Ground-state bootstrap of a loop of four Josephson junctions

Superconducting islands 1, 2 and 3 and the ground, 0, are joined by the junctions 1–0 (area 0.5), 1–2 (area 0.75), 2–3 (area 0.75, two pairs at a time, flux phase π/2) and 3–0. A junction of the default area, 1, has capacitance C and Josephson energy 3, in units of e²/2C. H = 4nᵀc⁻¹n + V, where c is the capacitance matrix in units of C, nⱼ = −i ∂/∂φⱼ counts Cooper pairs, with no cut-off, and
  V = −1.5 cos φ₁ − 3 cos φ₃ − 2.25 cos(φ₁ − φ₂) + 2.25 sin(2φ₂ − 2φ₃).
Bound the ground energy E₀ on both sides.

Bounds are rounded outwards (lower ones down, upper ones up). Gaps and growth factors come from the printed numbers.

Here c = [1.25, −0.75, 0; −0.75, 1.5, −0.75; 0, −0.75, 1.75], so the charging energy is (264n₁² + 336n₁n₂ + 144n₁n₃ + 280n₂² + 240n₂n₃ + 168n₃²)/51. For an angle θ, write i[H, θ] = 2κm with [θ, m] = i, and V′ = i[m, V]. The stationarity of m sin tθ is the recursion 2κt⟨m cos tθ m⟩ = ⟨V′ sin tθ⟩ − ½κt³⟨cos tθ⟩. For instance, at t = 1:
  θ = φ₁: κ = 88/17, m = (11n₁ + 7n₂ + 3n₃)/11, V′ = (33 sin φ₁ + 18 sin φ₃ + 18 sin(φ₁ − φ₂) + 36 cos(2φ₂ − 2φ₃))/22
    ⟨m cos θ m⟩ = (561 − 1936⟨cos φ₁⟩ + 306⟨cos φ₂⟩ − 561⟨cos 2φ₁⟩ − 306⟨cos(φ₁ + φ₃)⟩ + 306⟨cos(φ₁ − φ₃)⟩ − 306⟨cos(2φ₁ − φ₂)⟩ + 612⟨sin(φ₁ + 2φ₂ − 2φ₃)⟩ + 612⟨sin(φ₁ − 2φ₂ + 2φ₃)⟩)/7744
  θ = φ₁ − φ₂: κ = 208/51, m = (6n₁ − 7n₂ − 3n₃)/13, V′ = (36 sin φ₁ − 36 sin φ₃ + 117 sin(φ₁ − φ₂) − 72 cos(2φ₂ − 2φ₃))/52
    ⟨m cos θ m⟩ = (5967 + 1836⟨cos φ₂⟩ − 10816⟨cos(φ₁ − φ₂)⟩ − 1836⟨cos(2φ₁ − φ₂)⟩ + 1836⟨cos(φ₁ − φ₂ + φ₃)⟩ − 1836⟨cos(φ₁ − φ₂ − φ₃)⟩ − 5967⟨cos(2φ₁ − 2φ₂)⟩ − 3672⟨sin(φ₁ + φ₂ − 2φ₃)⟩ − 3672⟨sin(φ₁ − 3φ₂ + 2φ₃)⟩)/43264

For a real periodic F, H is the local energy ε = (H exp F)/exp F plus a positive form in the operators ∂ⱼ − ∂ⱼF. Take
  F = 0.2 cos φ₁ + 0.51 cos φ₃ + 0.36 cos(φ₁ − φ₂) − 0.13 sin(2φ₂ − 2φ₃)
  ∂₁F = −0.2 sin φ₁ − 0.36 sin(φ₁ − φ₂)
  ∂₂F = 0.36 sin(φ₁ − φ₂) − 0.26 cos(2φ₂ − 2φ₃)
  ∂₃F = −0.51 sin φ₃ + 0.26 cos(2φ₂ − 2φ₃)
  ε = (−119093 − 59250 cos φ₁ − 17280 cos φ₂ − 168300 cos φ₃ + 13200 cos 2φ₁ + 18360 cos(φ₁ + φ₃) − 18360 cos(φ₁ − φ₃) − 99675 cos(φ₁ − φ₂) + 54621 cos 2φ₃ + 17280 cos(2φ₁ − φ₂) − 22032 cos(φ₁ − φ₂ + φ₃) + 22032 cos(φ₁ − φ₂ − φ₃) + 15912 sin(2φ₂ − φ₃) + 33696 cos(2φ₁ − 2φ₂) + 14976 sin(φ₁ + φ₂ − 2φ₃) + 16475 sin(2φ₂ − 2φ₃) − 12480 sin(φ₁ + 2φ₂ − 2φ₃) − 12480 sin(φ₁ − 2φ₂ + 2φ₃) − 15912 sin(2φ₂ − 3φ₃) + 14976 sin(φ₁ − 3φ₂ + 2φ₃) − 17576 cos(4φ₂ − 4φ₃))/127500
A sum of squares proves ε ≥ −3.2, so E₀ ≥ −3.2.

At level L, an operator O combines products of up to L of V's exponentials, and of up to L − 1 with one nⱼ. Every state has ⟨O†O⟩ ≥ 0, and the ground state is stationary and has ⟨O†[H, O]⟩ ≥ 0 too. The least and greatest ⟨H⟩ that they allow bound E₀, by exactly checked semidefinite duals. The gap is from the lower bound to the best trial energy, relative to the energy gained from V, −E₀ ≈ 2.03.

L | operators | lower, from ⟨O†O⟩ alone | lower | upper | gap | seconds
1 | 12 | −3.20 | −2.53 | none | 0.25 | 0.2
2 | 68 | −2.112 | −2.055 | 2.64 | 0.014 | 110

Trial states give E₀ ≤ −1.32 (a product state) and E₀ ≤ −2.026 (all |nⱼ| ≤ 9). With constraints left out at level 2:

restriction | lower | distance from the best trial energy grows by
⟨O†[H, O]⟩ ≥ 0 only at level 1, stationarity kept | −2.099 | ×2.5
no new operator uses φ₁ | −2.17 | ×5.0
no new operator uses 2φ₂ − 2φ₃ | −2.111 | ×2.9

The constraints bound other means too. The last two columns are uncertified.

mean of | certified at level 2, with ⟨H⟩ ≤ the trial energy | an optimum of ⟨O†O⟩ ≥ 0 at level 1 | product state
cos φ₁ | [0.25, 0.39] | 0.52 | 0.31
cos(φ₁ − φ₂) | [0.42, 0.54] | 0.59 | 0.040

Second-order perturbation theory gives −2.359, which is provably too low.